P–H stretches of PH₂⁺ with 3 quanta

In PH₂⁺, take 2 P–H bonds that share their P atom, and no other motion. With Δrᵢ a bond's extension and Morse parameters a = 1.59 Å⁻¹, let xᵢ = aᵢΔrᵢ ∈ ℝ, pᵢ = −i∂/∂xᵢ and yᵢ = 1 − exp(−xᵢ). Masses, angles and B3LYP/def2-TZVPP force constants, rounded, give in cm⁻¹

H = 43.7(p₁² + p₂²) − 0.09p₁p₂ + 32400(y₁² + y₂²) − 170y₁y₂.

With eigenvalues E₀ ≤ E₁ ≤ … counted by multiplicity, enclose the cluster E₆ to E₉, in which the bonds share 3 quanta. All claims are about this model, not about experiment.

Bounds, including derived ones and the highest Ritz value, are rounded outwards (lower ones down, upper ones up), and the fraction paid for each cross term is rounded up. Percentages come from the printed numbers.

Uncoupled, the Morse levels are 2379.815(v + ½) − 43.7(v + ½)². In products of those states the cluster's diagonal energies are 8972.6 for |30⟩, |03⟩; 9147.0 for |21⟩, |12⟩. Moving one quantum gives elements such as ⟨30|H|21⟩ = −6.7 and ⟨21|H|12⟩ = −7.7; for harmonic bonds 1 and 2 with a single quantum it would be −0.045·27.23 − 85/27.23 = −4.3, where 27.23 is √(32400/43.7). The eigenvalues of this block are the usual local-mode estimate, and are not bounds.

To count levels, pay for each cross term out of its two squares (2|ab| ≤ a² + b²). That leaves 0.998 of the pᵢ² terms and 0.997 of the yᵢ² terms, so H is at least a sum of Morse oscillators with levels 2373.865(v + ½) − 43.6126(v + ½)². It gives E₆ ≥ 8950.3, which is 22.0 too low. But it has just 10 states with at most 3 quanta, and the lowest of the others, |04⟩, proves E₁₀ ≥ 10975.2.

That is 1820 above the highest Ritz value in those 10 products, 9154.93, so Temple's inequality, with that Ritz vector's variance, gives E₉ ≥ 9154.90. For the other levels it would divide by spacings inside the cluster. Lehmann's method needs only the outer gap: if (H − λ)(H − 10975.2) is negative on a j-dimensional space, then E_(10−j) > λ. The table gives the distance between Lehmann's and Ritz's bounds before rounding (but with their floating-point margins), for three levels and for the widest in the cluster, which is also given relative to the cluster's spread of 183.

quanta in the basis | functions | E₀ | E₆ | E₉ | widest | widest/spread | time
≤ 3 | 10 | 2.3×10⁻⁶ | 0.012 | 0.024 | 0.024 | 0.013% | 20 ms
≤ 5 | 21 | 5.7×10⁻⁸ | 0.00091 | 0.0011 | 0.0017 | 0.00093% | 40 ms
≤ 7 | 36 | 4.7×10⁻⁸ | 1.8×10⁻⁵ | 1.3×10⁻⁵ | 3.0×10⁻⁵ | 1.6×10⁻⁵% | 40 ms
≤ 9 | 55 | 6.4×10⁻⁸ | 5.5×10⁻⁷ | 3.6×10⁻⁷ | 7.0×10⁻⁷ | 3.8×10⁻⁷% | 40 ms

The best enclosures are 2357.90690 ≤ E₀ ≤ 2357.90691 and the following. The last column is the Ritz state's weight on products with all quanta in one bond, uncertified.

level | enclosure | block's eigenvalue | which is | weight
E₆ | [8972.30527, 8972.30528] | 8972.31108 | too high | 1.00
E₇ | [8972.38317, 8972.38318] | 8972.38994 | too high | 1.00
E₈ | [9139.48676, 9139.48677] | 9139.49514 | too high | 0.002
E₉ | [9154.91517, 9154.91518] | 9154.92355 | too high | 0.001

The same calculation encloses the lower clusters. The lowest 2 levels of a cluster span [8.2148, 8.2150] with 1 quantum, [1.0213, 1.0214] with 2 and [0.077890, 0.077910] with 3. So for these P–H bonds the span provably shrinks from 1 to 3 quanta.

Gaps and ratios use the printed bounds unless stated. Intermediate decimals and uncertified values are each rounded from full precision.